A donor in a parabolic dot and a tilted magnetic field

The dot has frequency 0.5 along an axis at sin²θ = 0.64 to z, and 4 across it, and B = 1 lies along z. In effective atomic units and without spin, H = ½(p + A)² + 2.96x² + 8y² + 5.165z² − 7.56xz − 1/r, with A = (−½y, ½x, 0). Enclose E, the lowest level with even parity under inversion, in the 3D continuum.

Bounds, including intermediate ones, are rounded outwards (lower ones down, upper ones up), and each ε up to which W ≥ 0 is proved is rounded down. Gaps and percentages come from the printed numbers.

Expanded, H = H₀ − 1/r with H₀ = ½p² + 3.085x² + 8.125y² + 5.165z² − 7.56xz + ½L_z. Its normal modes have Ω⁶ − 33.25Ω⁴ + 274.33Ω² − 64 = 0, or Ω = 0.49014, 3.7487 and 4.3539. So its spectrum in the sector starts at E₀ ≈ 4.296.

By the diamagnetic inequality, 0.205(p + A)² − 1/r ≥ −0.5/0.41. The rest of H is at least 3.285, so E ≥ 2.065. Giving 0.205p² to the attraction puts its level n = 1 at −0.5/0.41. Then H₀ − 0.205p² has Ω⁶ − 19.8225Ω⁴ + 95.43Ω² − 7.168 = 0, or Ω = 0.2763, 2.826 and 3.429, so it's at least 3.265. Together, E ≥ 2.045. From above, the trial function e^(−λr) with nℓ, m = 1s, 0 has ⟨H⟩ = 0.5λ² − λ + 16.375/λ², and λ = 2.7 gives E ≤ 3.192.

To prove E ≥ ε, show that H − ε has no negative eigenvalue. For a share t of the kinetic energy, write H − ε = [t(p² + λ²)/2 − 1/r] + W. The bracket is diagonal in the Sturmians, which are Coulomb functions with the common exponent λ and ⟨1/r⟩ = 1. Its entries are tλn − 1, with n = radial nodes + ℓ + 1, so only the first few are negative. If W ≥ 0, then W ≥ WP(PWP)⁻¹PW for any projector P (Aronszajn), and with P on a few Sturmians that leaves a finite matrix. For one function φ, with w = ⟨s, Wφ⟩ on each Sturmian s, the determinant changes sign, so that one negative eigenvalue is lifted, if ⟨φ, Wφ⟩ + Σw²/(tλn − 1) < 0. Sturmians left out of a table have w = 0.

Take t = 0.234, λ = 3.5 and ε = 2.29. Then H₀ − 0.117p² has Ω⁶ − 25.5865Ω⁴ + 160.912Ω² − 22.9816 = 0, or Ω = 0.38236, 3.2516 and 3.8558, so it's at least 3.7448. That is at least ε + tλ²/2 = 3.72325, so W ≥ 0. For the single Sturmian φ with nℓ, m = 1s, 0, which L_z annihilates,
  Wφ = [2.681/r − 8.415 + 3.085x² + 8.125y² + 5.165z² − 7.56xz]φ.
The table has each operator's element between s and φ at λ = 1. By scaling, w is their sum with the weights −8.415/3.5 ≈ −2.40429, 3.085/3.5³ ≈ 0.0719534, 8.125/3.5³ ≈ 0.189504, 5.165/3.5³ ≈ 0.120466 and −7.56/3.5³ ≈ −0.176327, plus 2.681 for s = φ.
s (nℓ, m) | overlap | x² | y² | z² | xz | w | tλn − 1 | w²/(tλn − 1)
1s, 0 | 1 | 1 | 1 | 1 | 0 | 0.6586 | −0.181 | −2.396
2s, 0 | −√2/2 | −3√2/2 | −3√2/2 | −3√2/2 | 0 | 0.8899 | 0.638 | 1.241
3s, 0 | 0 | √3 | √3 | √3 | 0 | 0.6615 | 1.457 | 0.3003
3d, 2 | 0 | 3/2 | −3/2 | 0 | 0 | −0.1763 | 1.457 | 0.02133
3d, 1 | 0 | 0 | 0 | 0 | −3/2 | 0.2645 | 1.457 | 0.04802
3d, 0 | 0 | −√6/2 | −√6/2 | √6 | 0 | −0.02514 | 1.457 | 4.3e-4
3d, −1 | 0 | 0 | 0 | 0 | 3/2 | −0.2645 | 1.457 | 0.04802
3d, −2 | 0 | 3/2 | −3/2 | 0 | 0 | −0.1763 | 1.457 | 0.02133
4s, 0 | 0 | −1/2 | −1/2 | −1/2 | 0 | −0.1910 | 2.276 | 0.01603
4d, 2 | 0 | −√6/4 | √6/4 | 0 | 0 | 0.07198 | 2.276 | 0.0023
4d, 1 | 0 | 0 | 0 | 0 | √6/4 | −0.1080 | 2.276 | 0.0051
4d, 0 | 0 | 1/2 | 1/2 | −1 | 0 | 0.01026 | 2.276 | 4.6e-5
4d, −1 | 0 | 0 | 0 | 0 | −√6/4 | 0.1080 | 2.276 | 0.0051
4d, −2 | 0 | −√6/4 | √6/4 | 0 | 0 | 0.07198 | 2.276 | 0.0023
The last column and ⟨φ, Wφ⟩ = 0.6586 add up to −0.026 < 0. That lifts the bracket's only negative entry, so E ≥ 2.29.

Now P takes all Sturmians with n ≤ N. The upper bound is Rayleigh–Ritz's in the same shells, with its own λ, and both are checked in interval arithmetic.
N | functions | λ | t | lower | upper | gap/binding | seconds, given λ
1 | 1 | 3.5 | 0.234 | 2.30 | 3.20 | 0.49 | 0.02
2 | 2 | 4.5 | 0.155 | 2.361 | 2.82 | 0.25 | 0.02
3 | 8 | 4 | 0.184 | 2.394 | 2.56 | 0.090 | 0.02
5 | 29 | 4 | 0.179 | 2.444 | 2.470 | 0.014 | 0.03
7 | 72 | 6 | 0.091 | 2.4525 | 2.4573 | 0.0026 | 0.04
10 | 190 | 6 | 0.0909 | 2.45478 | 2.45531 | 2.9e-4 | 0.3
14 | 504 | 5 | 0.1246 | 2.454955 | 2.454976 | 1.1e-5 | 4
With E₀ ≈ 4.29640699, the binding energy obeys 1.841430 ≤ E₀ − E ≤ 1.841452, and relative gaps use its lower end. The earlier lower bounds fall short of the best upper one by 21% (diamagnetic inequality), 22% (shared kinetic energy) and 9.0% (one-function projection).

Keeping only the lowest angular momenta, at N = 10 and the same λ, with t searched afresh:
max ℓ | its weight in ψ at N = 14 (uncertified) | lower | upper
0 | 0.9310 | 2.388 | 2.74
2 | 0.0623 | 2.4449 | 2.497
4 | 0.0059 | 2.4530 | 2.4625
6 | 7.3e-4 | 2.45453 | 2.4565

At N = 10 and λ = 6, a small t leaves more Sturmians with tλn < 1, and a large t makes W ≥ 0 fail sooner:
t | 1/(tλ) | W ≥ 0 is proved up to ε = | lower
0.009 | 18.5 | 4.114 | none found
0.02 | 8.33 | 3.892 | 2.422
0.05 | 3.33 | 3.284 | 2.4516
0.0909 | 1.83 | 2.455 | 2.45478
0.18 | 0.926 | 0.639 | 0.63

The best Ritz function's moments (uncertified), with the first trial's in brackets, are ⟨1/r⟩ ≈ 2.18 (2.70), ⟨x²⟩ ≈ 0.226 (0.137), ⟨y²⟩ ≈ 0.106 (0.137), ⟨z²⟩ ≈ 0.175 (0.137), ⟨xz⟩ ≈ 0.0901 (0) and ⟨L_z⟩ ≈ −0.0287 (0).

Other levels, bounded the same way:
sector | level | lower | upper | level − E ≥ | ≤
odd ℓ | 1 | 3.984 | 4.008 | 1.529 | 1.554

Varying a factor on the confining frequencies:
factor | E₀ | binding at least | at most
0.3 | 1.418 | 1.2124 | 1.2125
0.7 | 3.041 | 1.6059 | 1.6060
1 | 4.296 | 1.8414 | 1.8415
1.4 | 5.983 | 2.1082 | 2.1085